Onsager's lower bound for Lv²⁰⁺

The livermorium ion Lv²⁰⁺ has 96 electrons and a fixed nucleus, with H = Σᵢ(−½∇ᵢ² − 116/rᵢ) + W (continuum, nonrelativistic, atomic units), where W sums 1/rᵢⱼ over 4560 pairs. Bound its lowest energy E by replacing W with a one-electron potential.

Bounds are rounded outwards (lower ones down, upper ones up). Gaps and percentages come from the printed numbers.

The Hartree–Fock determinant [Xe] 4f¹⁴ 5d¹⁰ 5f¹⁴ 6s² 6p² ³P gives E ≤ −44360. Its repulsion, 14925, is a spherical Hartree energy of 15540 less X = 615 for exchange and self-interaction. Dropping W leaves hydrogenic shells with 2, 8, 18, 32 and 36 electrons, so E ≥ −116²(2/2 + 8/8 + 18/18 + 32/32 + 36/50) ≥ −63513.

Smear each electron into a unit cloud ∝ exp(−|x − xᵢ|²/s²). By Newton's theorem two clouds repel by at most 1/rᵢⱼ, and the 96 clouds minus any screening charge σ have positive Coulomb energy, a square that we drop. If σ is a sum of Gaussians with charges q and radii a,

W ≥ Σᵢu(rᵢ) − D,  u(r) = Σq erf(r/√(a² + s²))/r − 1/(√(2π)s),  D = ΣΣqq′/√(π(a² + a′²)).

The electrons are now independent, so E is at least the sum of the 96 lowest levels of −½∇² − 116/r + u, less D. One Gaussian, with q = 75.9, a = 0.17 and s = 0.044, makes u = 75.9 erf(r/√0.030836)/r − 1/(0.044√(2π)) and D = 75.9²/(0.17√(2π)) ≤ 13519.01. Sturm counts bound the levels from below, per electron: 1s² −6250.53, 2s² −1219.18, 2p⁶ −1214.76, 3s² −339.75, 3p⁶ −331.82, 3d¹⁰ −314.95, 4s² −119.71, 4p⁶ −113.10, 4d¹⁰ −98.78, 4f¹⁴ −73.70, 5s² −66.44, 5p⁶ −63.51, 5d¹⁰ −57.59, 5f¹⁴ −48.62, 6s² −44.57, 6p² −43.07, so E ≥ −32931.32 − 13519.01 ≥ −46451.

Mean radii run from 0.013 to 1.0, so let each electron take, at each r, the allowed s that makes u largest. Each row refits the parameters (the first four rows start from the later ones), and its gap is measured from −44360.

Gaussians in σ | total charge | allowed widths | E ≥ | gap | gap/X | seconds
1 | 75.9 | 0.044 | −46451 | 2091 | 3.40 | 0.7
5 | 95.33 | 0.035 | −45620 | 1260 | 2.05 | 0.7
4 | 95.6 | 0.021, 0.072 | −45185 | 825 | 1.34 | 0.7
5 | 95.7 | 0.016, 0.04, 0.11 | −45071 | 711 | 1.16 | 1
1 | 74.3 | all | −46087 | 1727 | 2.81 | 0.4
2 | 89.8 | all | −45108 | 748 | 1.22 | 0.5
3 | 94.3 | all | −44976 | 616 | 1.00 | 1
4 | 95.2 | all | −44960 | 600 | 0.976 | 2
5 | 95.6 | all | −44958 | 598 | 0.972 | 3

Of the first row's gap, more Gaussians alone remove 40%, free widths alone 17%, and both 71%.

With the single width 0.035, (q, a) = (4.1, 0.04), (0.63, 0.051), (14, 0.074), (33.5, 0.18), (43.1, 0.49) gives D ≤ 14802.55 and, per electron, the lower bounds 1s² −6147.71, 2s² −1152.33, 2p⁶ −1138.47, 3s² −327.66, 3p⁶ −315.67, 3d¹⁰ −288.62, 4s² −110.40, 4p⁶ −103.81, 4d¹⁰ −90.05, 4f¹⁴ −69.49, 5s² −45.91, 5p⁶ −42.89, 5d¹⁰ −36.97, 5f¹⁴ −29.08, 6s² −27.50, 6p² −26.29, so E ≥ −30817.02 − 14802.55 ≥ −45620.

The last row's (q, a) = (1.6, 0.012), (5.2, 0.033), (14.4, 0.08), (33.1, 0.19), (41.3, 0.5) gives D ≤ 15444.26 (the unrounded sum of self-energies near 85.1, 327, 1034, 2300, 1361 and cross terms near 267, 321, 314, 149, 976, 1007, 484, 2609, 1325, 2884). At a few radii, with one term for each Gaussian and the smeared electron's self-energy last, adding the terms as rounded:

r | best s | u(r) | screened charge 116 − ru
0.01 | 0.0092 | 104 + 167 + 201 + 196 + 93 − 43 = 718 | 108.8
0.03 | 0.015 | 52 + 131 + 191 + 194 + 93 − 27 = 634 | 97.0
0.1 | 0.033 | 16.0 + 51.9 + 129.3 + 177.6 + 91.8 − 12.1 = 454.5 | 70.6
0.3 | 0.080 | 5.3 + 17.3 + 48.0 + 106.0 + 82.3 − 5.0 = 253.9 | 39.8
1 | 0.31 | 1.60 + 5.20 + 14.40 + 33.10 + 40.63 − 1.29 = 93.64 | 22.4
3 | 1.2 | 0.53 + 1.73 + 4.80 + 11.03 + 13.75 − 0.33 = 31.51 | 21.5

Its lowest levels, beside those of the bare nucleus:

subshell | electrons | −116²/2n² | level ≥ | running sum
1s | 2 | −6728 | −6024.27 | −12048.54
2s | 2 | −1682 | −1114.42 | −14277.38
2p | 6 | −1682 | −1088.77 | −20810.00
3s | 2 | −748 | −317.65 | −21445.30
3p | 6 | −748 | −303.98 | −23269.18
3d | 10 | −748 | −277.84 | −26047.58
4s | 2 | −421 | −103.46 | −26254.50
4p | 6 | −421 | −96.54 | −26833.74
4d | 10 | −421 | −83.35 | −27667.24
4f | 14 | −421 | −64.68 | −28572.76
5s | 2 | −269 | −37.99 | −28648.74
5p | 6 | −269 | −34.83 | −28857.72
5d | 10 | −269 | −28.96 | −29147.32
5f | 14 | −269 | −21.21 | −29444.26
6s | 2 | −187 | −17.90 | −29480.06
6p | 2 | −187 | −16.57 | −29513.20

So E ≥ −29513.20 − 15444.26 ≥ −44958, and the gap of 598 is 1.3% of the upper bound's size and 4.0% of the repulsion. Deleting each Gaussian in turn, without refitting, costs 76, 396, 1469, 3184 and 1573.

Evaluating each step in the determinant splits the gap (uncertified):

source | first row | last row
smearing | 811 | 259
square: clouds about their spherical mean | 484 | 334
square: that mean minus σ | 704 | 2
the rest: orbital relaxation, mesh and rounding | 92 | 3

The hole energy, u minus the potential of σ, stands in for exchange. Per electron:

orbital | ⟨r⟩ | s there | exchange | hole energy | ratio
1s | 0.013 | 0.010 | −41.1 | −63.3 | 1.5
2s | 0.054 | 0.022 | −17.6 | −30.4 | 1.7
2p | 0.045 | 0.019 | −17.5 | −33.7 | 1.9
3s | 0.13 | 0.040 | −9.40 | −16.9 | 1.8
3p | 0.12 | 0.037 | −9.28 | −17.8 | 1.9
3d | 0.11 | 0.035 | −9.17 | −18.9 | 2.1
4s | 0.27 | 0.072 | −5.19 | −9.56 | 1.8
4p | 0.27 | 0.072 | −5.04 | −9.79 | 1.9
4d | 0.26 | 0.070 | −4.80 | −9.98 | 2.1
4f | 0.24 | 0.065 | −4.47 | −10.2 | 2.3
5s | 0.52 | 0.14 | −2.80 | −5.14 | 1.8
5p | 0.53 | 0.14 | −2.64 | −5.09 | 1.9
5d | 0.55 | 0.15 | −2.35 | −4.89 | 2.1
5f | 0.60 | 0.16 | −1.86 | −4.46 | 2.4
6s | 0.97 | 0.30 | −0.913 | −2.43 | 2.7
6p | 1.0 | 0.31 | −0.911 | −2.33 | 2.6

Summed over the determinant's electrons, hole energies overshoot exchange by 44, 123, 163, 169, 81 and 5.9 in shells n = 1, 2, 3, 4, 5 and 6. The gap is 38 times the 6p orbital's binding energy, 15.8, far too coarse for ionization energies.